Deep tunnelling of CD₃ in methyl hypochlorite

The CD₃ group of methyl hypochlorite (SMILES COCl) turns about its C–O bond. In cm⁻¹, on 2π-periodic functions,

H = −3.57 d²/dφ² + V, V = 1123(1 − cos 3φ)/2 + 5(1 − cos 6φ)/2.

V was fitted to MP2/def2-TZVPP energies along a relaxed scan, and F = 3.57 comes from the reduced moment of inertia; the rounded numbers define H.

The ground state, of energy E₀, has period 2π/3. The lowest level whose state gains a phase exp(2πi/3) over that angle lies higher by δ. Bound δ without subtracting two energies. All claims are about this model, not about experiment.

Bounds on E₀, δ and the integrals M and R are rounded outwards (lower ones down, upper ones up), but the tabulated q± and ψ± to the nearest. Ratios, percentages and bounds on δ come from the printed numbers.

Put θ = 3φ, let ψ be the ground state, and write M = ∫ψ² dθ and R = ∫ψ⁻² dθ over one period. Write the other state as fψ, with f(θ + 2π) = exp(2πi/3)f(θ). Then δ = min 32.13∫ψ²|f′|²/∫ψ²|f|². Over any period f changes by √3|f|, so by Cauchy–Schwarz 3|f|² ≤ R∫ψ²|f′|², and δ ≥ 96.39/(MR). Since 4·5 < 1123, V rises all the way from θ = 0 to π, and ψ falls. Now try f = 1 + (exp(2πi/3) − 1)t, with t(θ) = R⁻¹∫₀^θ ψ⁻². It has |f|² = 1 − 3t(1 − t), and ψ²t ≤ θ/R up to π, so ∫ψ²|f|² ≥ M − 3π²/R and δ ≤ 96.39/(MR − 3π²).

A rough E₀ is enough. With c = cos θ, exp(2.85c) has local energy 305.5241 − 469.9295c + 255.9759c² ≥ 89.8, which is Barta's lower bound. The state cos^10(θ/2) has ⟨c⟩ = 10/11 and energy 32.13·10²/76 + 1123/22 + 5·21/(11·12) ≈ 42.28 + 51.05 + 0.80. So 89.8 ≤ E₀ ≤ 94.2.

Start at the barrier top with ψ = 1, ψ′ = 0, and follow ψ″ = qψ, q = (V − E₀)/32.13, into the well. By Sturm's comparison a larger q makes ψ larger. On 8 steps of 22.5°, use q₊ = (max V − 89.8)/32.13 or q₋ = (min V − 94.2)/32.13, with values of ψ± at each step's end:

θ | V | q₋ | q₊ | ψ₋ | ψ₊
180° to 157.5° | 1123.0 to 1081.0 | 30.71 | 32.16 | 4.46 | 4.69
157.5° to 135° | 1081.0 to 961.0 | 26.98 | 30.85 | 35.0 | 41.5
135° to 112.5° | 961.0 to 780.6 | 21.36 | 27.12 | 228 | 331
112.5° to 90° | 780.6 to 566.5 | 14.70 | 21.50 | 1130 | 2170
90° to 67.5° | 566.5 to 350.9 | 7.989 | 14.84 | 3990 | 10800
67.5° to 45° | 350.9 to 167.0 | 2.265 | 8.126 | 9560 | 38500
45° to 22.5° | 167.0 to 43.5 | −1.579 | 2.401 | 15000 | 93200
22.5° to 0° | 43.5 to 0.0 | −2.932 | −1.442 | held | 149000

The first entries are cosh(5.542π/8) and cosh(5.671π/8). ψ₋ is held constant from the step on which it would turn down, since the true ψ keeps rising. Integrating exactly, M ≤ 2∫ψ₊² ≤ 1.61×10¹⁰ and R ≤ 2∫ψ₋⁻² ≤ 0.3612, which already proves δ ≥ 1.65×10⁻⁸ cm⁻¹. The table refines the steps, and its starred rows use 93.663 ≤ E₀ ≤ 93.665, from 13 plane waves and a Schur complement.

steps | M | R | δ | upper/lower | time
8 | [3.44×10⁸, 1.61×10¹⁰] | [0.3527, 0.3612] | [1.65×10⁻⁸, 7.95×10⁻⁷] | 48 | 1 ms
20 | [1.16×10⁹, 5.69×10⁹] | [0.3530, 0.3555] | [4.76×10⁻⁸, 2.36×10⁻⁷] | 5.0 | 1 ms
100 | [2.13×10⁹, 3.19×10⁹] | [0.3533, 0.3544] | [8.52×10⁻⁸, 1.29×10⁻⁷] | 1.51 | 7 ms
500 | [2.40×10⁹, 2.84×10⁹] | [0.35340, 0.35423] | [9.58×10⁻⁸, 1.14×10⁻⁷] | 1.19 | 40 ms
2500 | [2.46×10⁹, 2.77×10⁹] | [0.35342, 0.35420] | [9.82×10⁻⁸, 1.11×10⁻⁷] | 1.13 | 200 ms
2500* | [2.491×10⁹, 2.522×10⁹] | [0.354095, 0.354107] | [1.079×10⁻⁷, 1.093×10⁻⁷] | 1.013 | 200 ms
20000* | [2.5046×10⁹, 2.5086×10⁹] | [0.3541004, 0.3541022] | [1.0851×10⁻⁷, 1.0869×10⁻⁷] | 1.0017 | 1.5 s

At 2500 steps the rough E₀ accounts for 89% of ln(upper/lower). In the end E₀ is known to 0.002 cm⁻¹ and δ to 1.8×10⁻¹⁰, or 0.17% of itself; subtraction would need both levels to 12 digits (uncertified, it gives 1.0860×10⁻⁷). Half a tunnelling period of the CD₃ group in methyl hypochlorite is about 0.00015 s. Mathieu's deep-well formula 192.78·√(2/π)·s^(3/4)·exp(−4√s), with s = 1123/32.13 ≈ 34.9518 and the term 5(1 − cos 6φ)/2 ignored, gives 1.19×10⁻⁷, or 1.10 times the lower bound.

Gaps and ratios use the printed bounds unless stated. Intermediate decimals and uncertified values are each rounded from full precision. The final bounds are the row with 20000 steps, and the worked staircase is the first row.